Frustrating spins 1 on a doubly bridged pair of tetrahedra

All 8 sites have spin s = 1. H = Σ J Sᵢ·Sⱼ over 14 bonds:
J = 2 on 1–4, 2–4, 3–4, 5–6, 6–7, 6–8
J = 1 on 3–6, 4–5
J = x on 1–2, 1–3, 2–3, 5–7, 5–8, 7–8
As x rises from 0, bound the first point x* at which the ground state's total spin changes.

Bounds are rounded outwards (lower ones down, upper ones up), and the intercepts and slopes of the states' lines are rounded up. Percentages come from the printed bounds.

Write H = A + xB. For x ≤ 0, Lieb–Mattis applies to the sublattices {1,2,3,5,7,8} and {4,6}, of spins 6×1 = 6 and 2×1 = 2, so S = 4. Let E be the lowest energy with S = 4, and F that of the other 8 sectors. Certified diagonalization (<0.1 s) gives, at x = 0:
S | multiplets | energy ≥ | slope ⟨B⟩ ≤
0 | 91 | −14.346 | 5.919
1 | 232 | −14.991 | 5.365
2 | 280 | −15.862 | 5.225
3 | 238 | −16.748 | 5.491
4 | 154 | −17.601 | 5.953
5 | 76 | −11.256 | 5.945
6 | 28 | −4.034 | 5.945
7 | 7 | 4.535 | 5.944
The one sector left out has energy ≥ 13.999.

Split B into solvable pieces, with S(…) summing spins:
  0.5 S(1,2,3)² ≥ 0; likewise S(5,7,8)²
Subtract the squares' s(s+1) terms, 3×2 = 6. So B ≥ −6. By Weyl, F ≥ −16.748 − 6x while E's state at x = 0 gives E ≤ −17.6 + 5.953x, so x* ≥ 0.852/11.953 ≥ 0.0712.

E and F are concave, so they lie above their chords and below their states' lines ⟨A⟩ + x⟨B⟩. The spin holds while one of E's lines is under F's chords, and has changed once one of F's lines is under E's chords. A coarse scan first finds the spin changed at x = 1, so start there.
x = 1: E ≥ −11.672 with line −17.564 + 5.894x, and F ≥ −13.503 (S = 2) with line −13.43 − 0.071x.
  −17.6 + 5.953x minus F's chord is −0.852 at 0 and 1.856 at 1, so x* ≥ 1×0.852/2.708 ≥ 0.31.
  −13.43 − 0.071x minus E's chord is 4.171 at 0 and −1.829 at 1, so x* ≤ 1×4.171/6 ≤ 0.70.
x = 0.5: E ≥ −14.629 with line −17.594 + 5.933x, and F ≥ −14.265 (S = 3) with line −16.388 + 4.247x.
  [0, 0.5] is safe: at worst, at 0.5, −14.627 < −14.265.
  −17.594 + 5.933x minus F's chord is −0.3625 at 0.5 and 1.842 at 1, so x* ≥ 0.5 + 0.5×0.3625/2.2045 ≥ 0.58.
x = 0.75: E ≥ −13.148 with line −17.584 + 5.916x, and F ≥ −13.486 (S = 2) with line −13.442 − 0.058x.
  −17.584 + 5.916x minus F's chord is −0.361 at 0.5 and 0.339 at 0.75, so x* ≥ 0.5 + 0.25×0.361/0.7 ≥ 0.628.
  −13.442 − 0.058x minus E's chord is 1.158 at 0.5 and −0.3375 at 0.75, so x* ≤ 0.5 + 0.25×1.158/1.4955 ≤ 0.694.
x = 0.65: E ≥ −13.74 with line −17.589 + 5.924x, and F ≥ −13.663 (S = 3) with line −16.132 + 3.802x.
  [0.5, 0.65] is safe: at worst, at 0.65, −13.738 < −13.663.
  −17.584 + 5.916x minus F's chord is −0.0756 at 0.65 and 0.339 at 0.75, so x* ≥ 0.65 + 0.1×0.0756/0.4146 ≥ 0.668.
  −16.132 + 3.802x minus E's chord is 0.0793 at 0.65 and −0.1325 at 0.75, so x* ≤ 0.65 + 0.1×0.0793/0.2118 ≤ 0.688.
x = 0.7: E ≥ −13.4434 with line −17.5871 + 5.9197x, and F ≥ −13.4832 (S = 2) with line −13.4436 − 0.0563x.
  −17.5871 + 5.9197x minus F's chord is −0.076295 at 0.65 and 0.03989 at 0.7, so x* ≥ 0.65 + 0.05×0.076295/0.116185 ≥ 0.6828.
  −16.132 + 3.802x minus E's chord is 0.0793 at 0.65 and −0.0272 at 0.7, so x* ≤ 0.65 + 0.05×0.0793/0.1065 ≤ 0.6873.
x = 0.685: E ≥ −13.5322 with line −17.5878 + 5.9207x, and F ≥ −13.5308 (S = 3) with line −16.0742 + 3.7131x.
  [0.65, 0.685] is safe: at worst, at 0.685, −13.532 < −13.531.
  −17.5878 + 5.9207x minus F's chord is −0.0013205 at 0.685 and 0.03989 at 0.7, so x* ≥ 0.685 + 0.015×0.0013205/0.0412105 ≥ 0.6854.
  −16.0742 + 3.7131x minus E's chord is 0.0014735 at 0.685 and −0.03163 at 0.7, so x* ≤ 0.685 + 0.015×0.0014735/0.0331035 ≤ 0.6857.

So 0.6854 ≤ x* ≤ 0.6857. The width is 0.044% of the lower end, and Weyl's bound reached 10% of that end. To first order in x, S = 3 would cross at (−16.748 + 17.601)/(5.953 − 5.491) ≈ 1.85. Classical spins start to cant near 0.667. Further diagonalization finds a ground state with S = 3 at x = 0.688; S = 2 at x = 1; S = 0 at x = 1.5, 2 and 3; S = 1 at x = 5; S = 0 at x = 10.